Temple and Schur bounds for Cr₄Ni as a 5-site fragment of the triangular lattice

Site 1 is Ni²⁺ (s = 1); sites 2, 3, 4, 5 are Cr³⁺ (s = 3/2). H = Σ J Sᵢ·Sⱼ over 6 bonds (model values, cm⁻¹):
J = 16 on 3–5, 4–5
J = 12 on 3–4
J = 9 on 1–2
J = 8 on 2–3, 2–4
Bound E(S), the lowest energy of total spin S, and find the ground state's spin.

Bounds are rounded outwards (lower ones down, upper ones up), and the squared elements w and the terms of Schur's sum are rounded up. Errors and differences come from the printed numbers.

With S(…) summing spins, H is H₀ = 12 S₃·S₄ + 16 S(3,4)·S₅ + 8 S(1,3,4,5)·S₂ plus V = S₁·S₂ − 8 S₂·S₅. If S(3,4), S(3,4,5) and S(1,3,4,5) have spins a, b and c, H₀ has Kambe's levels ε = −2 a(a+1) + 8 b(b+1) − 4 c(c+1) + 4 S(S+1) − 90. Piece by piece,
  S₁·S₂ ≥ −1×(3/2 + 1) = −2.5
  −8 S₂·S₅ ≥ −8×(3/2)×(3/2) = −18
So V ≥ −2.5 − 18 = −20.5.

By Weyl, a sector's nth level is at least its nth ε − 20.5; ρ is this bound for n = 2. Its first Kambe state has ⟨H⟩ = η ≥ E, where each bond of V adds J × projection factors × the dot product of the groups it joins. V's squared elements w to other states follow from 6j symbols, and only nonzero ones are listed. Temple gives E ≥ η − Σw/(ρ − η) if η < ρ. The Schur complement gives E ≥ L if L < ρ and Σ w/(ε − 20.5 − L) ≤ η − L.

S = 1, 24 multiplets: (a, b, c) = (3, 3/2, 5/2) at ε = −111, (2, 1/2, 3/2) at −103, (2, 3/2, 5/2) at −99, (1, 1/2, 3/2) at −95, …
  η = −111 + 1×(2/5)×(−21/4) − 8×(−9/25)×(−21/4) = −128.22, and ρ = −123.5.
  To (3, 3/2, 3/2) at −91: w = (5×1 − 3×8)²×27/1250 = 7.7976
  To (3, 5/2, 5/2) at −71: w = 8²×504/625 < 51.61
  To (3, 5/2, 3/2) at −51: w = 8²×6/625 = 0.6144
  Temple: E ≥ −128.22 − 60.022/4.72 ≥ −140.94, worse than Weyl's −131.5.
  Schur: L = −130 works, as 7.7976/18.5 + 51.61/38.5 + 0.6144/58.5 ≤ 0.422 + 1.341 + 0.011 = 1.774 ≤ 1.78.

S = 0, 9 multiplets: (a, b, c) = (2, 1/2, 3/2) at ε = −111, (1, 1/2, 3/2) at −103, (3, 3/2, 3/2) at −99, (2, 3/2, 3/2) at −87, …
  η = −111 + 1×(2/3)×(−15/4) − 8×(−1/3)×(−15/4) = −123.5, and ρ = −123.5.
  To (2, 3/2, 3/2) at −87: w = 8²×5/2 = 160
  Temple fails, as η ≥ ρ.
  Schur: L = −130.47 works, as 160/22.97 ≤ 6.966 ≤ 6.97.

Diagonalization certifies −129.2291 ≤ E(1) ≤ −129.2290. Errors from that upper end, relative to η − E ≈ −128.22 + 129.229 = 1.009, with Schur and Ritz keeping the lowest Kambe states exactly:
  Weyl: ≥ −131.5 (225%)
  Temple: ≥ −140.94 (1161%)
  1 to 3 states: ≥ −130 (76%), ≤ −128.22 (100%)
  7 to 9 states: ≥ −129.65 (42%), ≤ −128.50 (72%)
  17 states: ≥ −129.2374 (0.83%), ≤ −129.212 (1.7%)
Second-order perturbation theory, −128.22 − 7.7976/20 − 51.61/40 − 0.6144/60 ≈ −129.91, is too low by 67% of η − E.

For other spins Weyl gives E(2) ≥ −115.5 from (3, 3/2, 5/2), E(3) ≥ −91.5 from (3, 3/2, 5/2), E(4) ≥ −59.5 from (3, 3/2, 5/2), and no less for the rest. That leaves S = 0 and 1 open. With every sector diagonalized, E(1) ≤ −129.229 and any other spin has E ≥ −127.238, so 1 is lowest, by at least 1.991 cm⁻¹.